5 to 33 fermions held together by gravity in two dimensions

N identical fermions move in the two-dimensional continuum at zero total momentum, with H = Σpᵢ²/2m + Σv(rᵢⱼ) over all pairs and v(r) = −1/r. Units are ħ = m = 1. They have four spin states. Bound the bottom E of the spectrum when these hold 2 + 1 + 1 + 1, 4 + 4 + 2 + 1, 6 + 5 + 2 + 1 or 15 + 11 + 4 + 3 particles.

Bounds are rounded outwards (lower ones down, upper ones up), with each boson energy in the summary rounded up; error margins can move even an exact value by one in its last digit. Gaps come from the printed numbers.

Pairs. At zero total momentum H is the sum over pairs of ap² + v with a = 2/N (Hall–Post), so an even pair is above that operator's lowest even level, and an odd pair above its lowest odd one (0 if there is none). Even pairs outnumber odd ones by at most Σ(column − row) over the Young diagram whose columns are the spin populations.
Stars. H is also half the sum, over each choice of a central particle, of the others moving independently around it in ap² + v with a = 1/(N − 1) (Lévy-Leblond). They must fill its levels by Pauli's rule. Let Fₙ be the sum of the lowest n states; labels such as 1p count the levels within a partial wave. A spin state with n particles then contributes [(N − n)Fₙ + nFₙ₋₁]/2.
Upper bounds come from determinants of oscillator orbitals, the lowest being exp(−r²/2s), filled in the order x, y, xx, xy, …. With Q quanta, their internal kinetic energy is (Q + (N − 1))/2s, and their potential energy is a sum of Talmi integrals Iₖ, the means of v in the densities r²ᵏ exp(−r²/2s). As v is concave in r², any tangent α + λr² lies above it, and that solvable problem bounds E from the same side (envelope theory).

N = 2 + 1 + 1 + 1. At a = 2/5 the even and odd levels are −5/2 and −5/18. The diagram gives 5, so on average at least 2.5 of the 10 pairs are odd, and E ≥ 7.5 × (−5/2) + 2.5 × (−5/18) ≥ −19.45. At a = 1/4 the lowest states are at or above −4 (1s) and −4/9 (2s), so E ≥ 1.5 F₂ + 7 F₁ = 1.5 × (−40/9) + 7 × (−4) ≥ −34.67. The determinant has Q = 1 and ⟨H⟩ = 2.5/s + (15/2)I₀ + (5/2)I₁. At s = 0.208, I₀, I₁, … ≈ −2.7481, −1.3740, so ⟨H⟩ ≈ 12.019 − 24.046 and E ≤ −12.02. The tangent at r = 1.25 has α ≈ −1.200 and λ ≈ 0.2560, so E ≤ 10α + 5√(10λ) ≤ −3.99.

N = 4 + 4 + 2 + 1. At a = 2/11 the even and odd levels are −11/2 and −11/18. The diagram gives −2, so on average at least 28.5 of the 55 pairs are odd, and E ≥ 26.5 × (−11/2) + 28.5 × (−11/18) ≥ −163.2. At a = 1/10 the lowest states are at or above −10 (1s) and −10/9 (2s, 1p ×2), so E ≥ 7 F₄ + 4 F₃ + 4.5 F₂ + 6 F₁ = 7 × (−40/3) + 4 × (−110/9) + 4.5 × (−100/9) + 6 × (−10) ≥ −252.3. The determinant has Q = 9 and ⟨H⟩ = 9.5/s + (1441/64)I₀ + (393/16)I₁ + (15/32)I₂ + (93/16)I₃ + (105/64)I₄. At s = 0.166, I₀, I₁, … ≈ −3.076, −1.538, −1.154, −0.9613, −0.8411, so ⟨H⟩ ≈ 57.2 − 114.5 and E ≤ −57.3. The tangent at r = 1.31 has α ≈ −1.145 and λ ≈ 0.2224, so E ≤ 55α + 19√(22λ) ≤ −20.9.

N = 6 + 5 + 2 + 1. At a = 1/7 the even and odd levels are −7 and −7/9. The diagram gives −14, so on average at least 52.5 of the 91 pairs are odd, and E ≥ 38.5 × (−7) + 52.5 × (−7/9) ≥ −310.4. At a = 1/13 the lowest states are at or above −13 (1s), −13/9 (2s, 1p ×2) and −13/25 (3s, 2p ×2), so E ≥ 4 F₆ + 7.5 F₅ + 2.5 F₄ + 6 F₂ + 7.5 F₁ = 4 × (−1378/75) + 7.5 × (−1339/75) + 2.5 × (−52/3) + 6 × (−130/9) + 7.5 × (−13) ≥ −434.9. The determinant has Q = 15 and ⟨H⟩ = 14/s + (473/16)I₀ + (697/16)I₁ − (65/16)I₂ + (291/16)I₃ + (15/4)I₄. At s = 0.156, I₀, I₁, … ≈ −3.1732, −1.5866, −1.1900, −0.99163, −0.86767, so ⟨H⟩ ≈ 89.74 − 179.38 and E ≤ −89.6. The tangent at r = 1.33 has α ≈ −1.128 and λ ≈ 0.2125, so E ≤ 91α + 28√(28λ) ≤ −34.3.

N = 15 + 11 + 4 + 3. At a = 2/33 the even and odd levels are −33/2 and −11/6. The diagram gives −141, so on average at least 334.5 of the 528 pairs are odd, and E ≥ 193.5 × (−33/2) + 334.5 × (−11/6) ≥ −3806. At a = 1/32 the lowest states are at or above −32 (1s), −32/9 (2s, 1p ×2), −32/25 (3s, 2p ×2, 1d ×2) and −32/49 (4s, 3p ×2, 2d ×2, 1f ×2), so E ≥ 9 F₁₅ + 7.5 F₁₄ + 11 F₁₁ + 5.5 F₁₀ + 14.5 F₄ + 17 F₃ + 1.5 F₂ = 9 × (−38944/735) + 7.5 × (−38464/735) + 11 × (−37024/735) + 5.5 × (−36544/735) + 14.5 × (−128/3) + 17 × (−352/9) + 1.5 × (−320/9) ≥ −3034. The determinant has Q = 70 and ⟨H⟩ ≈ 51/s − 338.3/√s. At s = 0.0909, ⟨H⟩ ≈ 561 − 1122 and E ≤ −561. The tangent at r = 1.23 has α ≈ −1.220 and λ ≈ 0.2687, so E ≤ 528α + 102√(66λ) ≤ −214.

Summary. The first bound puts every pair in the even level. The gap is between the best lower bound and the upper one, relative to the size of the lower bound.
N | no Pauli rule | parity | stars | upper bound | gap
2 + 1 + 1 + 1 | −25.00 | −19.45 | −34.67 | −12.02 | 38% (parity)
4 + 4 + 2 + 1 | −302.5 | −163.2 | −252.3 | −57.3 | 65% (parity)
6 + 5 + 2 + 1 | −637.0 | −310.4 | −434.9 | −89.6 | 71% (parity)
15 + 11 + 4 + 3 | −8712 | −3806 | −3034 | −561 | 82% (stars)
Subtracting the energy of a Gaussian state of as many bosons proves that antisymmetry costs at least −19.45 + 19.63 = 0.18 for N = 5, −163.2 + 237.5 = 74.3 for N = 11, −310.4 + 500.2 = 189.8 for N = 14 and −3034 + 6842 = 3808 for N = 33.